The zero-point energy of springs on a graph of five sites and six bonds

Each site has a position x and a momentum p = −i∂/∂x. Enclose the lowest eigenvalue E₀ of
  (a) 2H = Σ pᵢ² + x₁² + x₂² + x₃² + 3x₄² + 4x₅² + 4(x₁ − x₂)² + 4(x₁ − x₃)² + 3(x₂ − x₃)² + 4(x₂ − x₄)² + 4(x₃ − x₄)² + 3(x₄ − x₅)²
  (b) 2H = Σ pᵢ² + 3x₁² + x₂² + x₃² + 3x₄² + 3x₅² + 2(x₁ − x₂)² + 2(x₁ − x₃)² + 2(x₂ − x₃)² + 4(x₂ − x₄)² + 4(x₃ − x₄)² + 4(x₄ − x₅)²
  (c) 2H = Σ pᵢ² + 4x₁² + 2x₂² + 2x₃² + 4x₄² + x₅² + 4(x₁ − x₂)² + 4(x₁ − x₃)² + 3(x₂ − x₃)² + 3(x₂ − x₄)² + 3(x₃ − x₄)² + 4(x₄ − x₅)²

Bounds are rounded outwards (lower ones down, upper ones up), and the rounded matrix W has its diagonal lowered where the proof needs it. Percentages come from the rounded numbers as printed.

(a) The potential is xᵀKx/2, with K = [[9, −4, −4, 0, 0], [−4, 12, −3, −4, 0], [−4, −3, 12, −4, 0], [0, −4, −4, 14, −3], [0, 0, 0, −3, 7]]. Dropping the springs gives E₀ ≥ 5/2 + √3/2 ≥ 3.3660, and a product of Gaussians gives E₀ ≤ ½Σ√Kᵢᵢ = 3/2 + 2√3 + √7/2 + √14/2 ≤ 8.1579. The exact answer is ½ tr √K, so let W be a rounded, symmetric √K. With A = ∇ + Wx and R = K − W², 2H = A†·A + ΣWᵢᵢ + xᵀRx. If R is diagonally dominant then R ⪰ 0, and ½ tr W is a lower bound. The energy of the state exp(−xᵀWx/2) exceeds that by ¼ tr(RW⁻¹), which is at most (tr R)/(4w) if W ⪰ w > 0.

Keeping only the diagonal and the bonds, take W = [[2.5, −0.8, −0.8, 0, 0], [−0.8, 3, −0.6, −0.7, 0], [−0.8, −0.6, 3, −0.7, 0], [0, −0.7, −0.7, 3.3, −0.5], [0, 0, 0, −0.5, 2.4]].
Then R = [[1.47, −0.08, −0.08, −1.12, 0], [−0.08, 1.51, −0.53, −0.01, −0.35], [−0.08, −0.53, 1.51, −0.01, −0.35], [−1.12, −0.01, −0.01, 1.88, −0.15], [0, −0.35, −0.35, −0.15, 0.99]], whose diagonal dominates by 0.19, 0.54, 0.54, 0.59, 0.14. So E₀ ≥ 7.1. Gershgorin's discs give w = 0.9, and E₀ ≤ 7.1 + 7.36/(4·0.9) = 823/90 ≤ 9.1445, which does not improve on the earlier upper bound.

Take W = [[2.76, −0.76, −0.76, −0.16, −0.04], [−0.76, 3.22, −0.62, −0.66, −0.06], [−0.76, −0.62, 3.22, −0.66, −0.06], [−0.16, −0.66, −0.66, 3.54, −0.5], [−0.04, −0.06, −0.06, −0.5, 2.56]].
Then R = [[0.2, −0.0344, −0.0344, −0.0152, 0.0416], [−0.0344, 0.2304, −0.024, −0.0992, −0.0508], [−0.0344, −0.024, 0.2304, −0.0992, −0.0508], [−0.0152, −0.0992, −0.0992, 0.3216, −0.0356], [0.0416, −0.0508, −0.0508, −0.0356, 0.1876]], whose diagonal dominates by 0.0744, 0.022, 0.022, 0.0724, 0.0088. So E₀ ≥ 7.65. Gershgorin's discs give w = 1.04, and E₀ ≤ 7.65 + 1.17/(4·1.04) = 1269/160 ≤ 7.9313.

Hence 7.65 ≤ E₀ ≤ 7.9313, a gap of 6.2% of the upper bound on what the springs add (7.9313 − 3.366 = 4.5653). Numerically (uncertified) E₀ ≈ 7.7427, so the upper bound has 67% of the slack.

(b) Now K = [[7, −2, −2, 0, 0], [−2, 9, −2, −4, 0], [−2, −2, 9, −4, 0], [0, −4, −4, 15, −4], [0, 0, 0, −4, 7]]. Without springs, E₀ ≥ 1 + 3√3/2 ≥ 3.5980, and a product of Gaussians gives E₀ ≤ ½Σ√Kᵢᵢ = 3 + √7 + √15/2 ≤ 7.5823.

Keeping only the diagonal and the bonds, take W = [[2.4, −0.4, −0.4, 0, 0], [−0.4, 2.7, −0.5, −0.7, 0], [−0.4, −0.5, 2.7, −0.7, 0], [0, −0.7, −0.7, 3.5, −0.7], [0, 0, 0, −0.7, 2.3]].
Then R = [[0.92, −0.16, −0.16, −0.56, 0], [−0.16, 0.81, 0.05, −0.01, −0.49], [−0.16, 0.05, 0.81, −0.01, −0.49], [−0.56, −0.01, −0.01, 1.28, 0.06], [0, −0.49, −0.49, 0.06, 1.22]], whose diagonal dominates by 0.04, 0.1, 0.1, 0.64, 0.18. So E₀ ≥ 6.8. Gershgorin's discs give w = 1.1, and E₀ ≤ 6.8 + 5.04/(4·1.1) = 437/55 ≤ 7.9455, which does not improve on the earlier upper bound.

Take W = [[2.54, −0.42, −0.42, −0.1, −0.02], [−0.42, 2.82, −0.46, −0.68, −0.1], [−0.42, −0.46, 2.82, −0.68, −0.1], [−0.1, −0.68, −0.68, 3.66, −0.66], [−0.02, −0.1, −0.1, −0.66, 2.52]].
Then R = [[0.1852, −0.012, −0.012, 0.0356, −0.0488], [−0.012, 0.1872, −0.0544, −0.0144, 0.0308], [−0.012, −0.0544, 0.1872, −0.0144, 0.0308], [0.0356, −0.0144, −0.0144, 0.234, −0.0592], [−0.0488, 0.0308, 0.0308, −0.0592, 0.1936]], whose diagonal dominates by 0.0768, 0.0756, 0.0756, 0.1104, 0.024. So E₀ ≥ 7.18. Gershgorin's discs give w = 1.16, and E₀ ≤ 7.18 + 0.9872/(4·1.16) ≤ 7.3928.

Hence 7.18 ≤ E₀ ≤ 7.3928, a gap of 5.6% of the upper bound on what the springs add (7.3928 − 3.598 = 3.7948). Numerically E₀ ≈ 7.2710, so the upper bound has 57% of the slack.

(c) Now K = [[12, −4, −4, 0, 0], [−4, 12, −3, −3, 0], [−4, −3, 12, −3, 0], [0, −3, −3, 14, −4], [0, 0, 0, −4, 5]]. Without springs, E₀ ≥ 5/2 + √2 ≥ 3.9142, and a product of Gaussians gives E₀ ≤ ½Σ√Kᵢᵢ = 3√3 + √5/2 + √14/2 ≤ 8.1851.

Keeping only the diagonal and the bonds, take W = [[3.1, −0.7, −0.7, 0, 0], [−0.7, 3.2, −0.6, −0.5, 0], [−0.7, −0.6, 3.2, −0.5, 0], [0, −0.5, −0.5, 3.4, −0.7], [0, 0, 0, −0.7, 1.8]].
Then R = [[1.41, −0.01, −0.01, −0.7, 0], [−0.01, 0.66, 0.1, 0, −0.35], [−0.01, 0.1, 0.66, 0, −0.35], [−0.7, 0, 0, 1.45, −0.36], [0, −0.35, −0.35, −0.36, 1.27]], whose diagonal dominates by 0.69, 0.2, 0.2, 0.39, 0.21. So E₀ ≥ 7.35. Gershgorin's discs give w = 1.1, and E₀ ≤ 7.35 + 5.45/(4·1.1) = 3779/440 ≤ 8.5887, which does not improve on the earlier upper bound.

Take W = [[3.25, −0.65, −0.65, −0.1, −0.05], [−0.65, 3.25, −0.55, −0.5, −0.1], [−0.65, −0.55, 3.25, −0.5, −0.1], [−0.1, −0.5, −0.5, 3.55, −0.7], [−0.05, −0.1, −0.1, −0.7, 2]].
Then R = [[0.58, −0.1875, −0.1875, −0.005, 0.0625], [−0.1875, 0.4525, −0.1075, −0.01, 0.0875], [−0.1875, −0.1075, 0.4525, −0.01, 0.0875], [−0.005, −0.01, −0.01, 0.3975, −0.22], [0.0625, 0.0875, 0.0875, −0.22, 0.4875]], whose diagonal dominates by 0.1375, 0.06, 0.06, 0.1525, 0.03. So E₀ ≥ 7.65. Gershgorin's discs give w = 1.05, and E₀ ≤ 7.65 + 2.37/(4·1.05) = 115/14 ≤ 8.2143, which does not improve on the earlier upper bound.

Hence 7.65 ≤ E₀ ≤ 8.1851, a gap of 13% of the upper bound on what the springs add (8.1851 − 3.9142 = 4.2709). Numerically E₀ ≈ 7.8448, so the upper bound has 64% of the slack.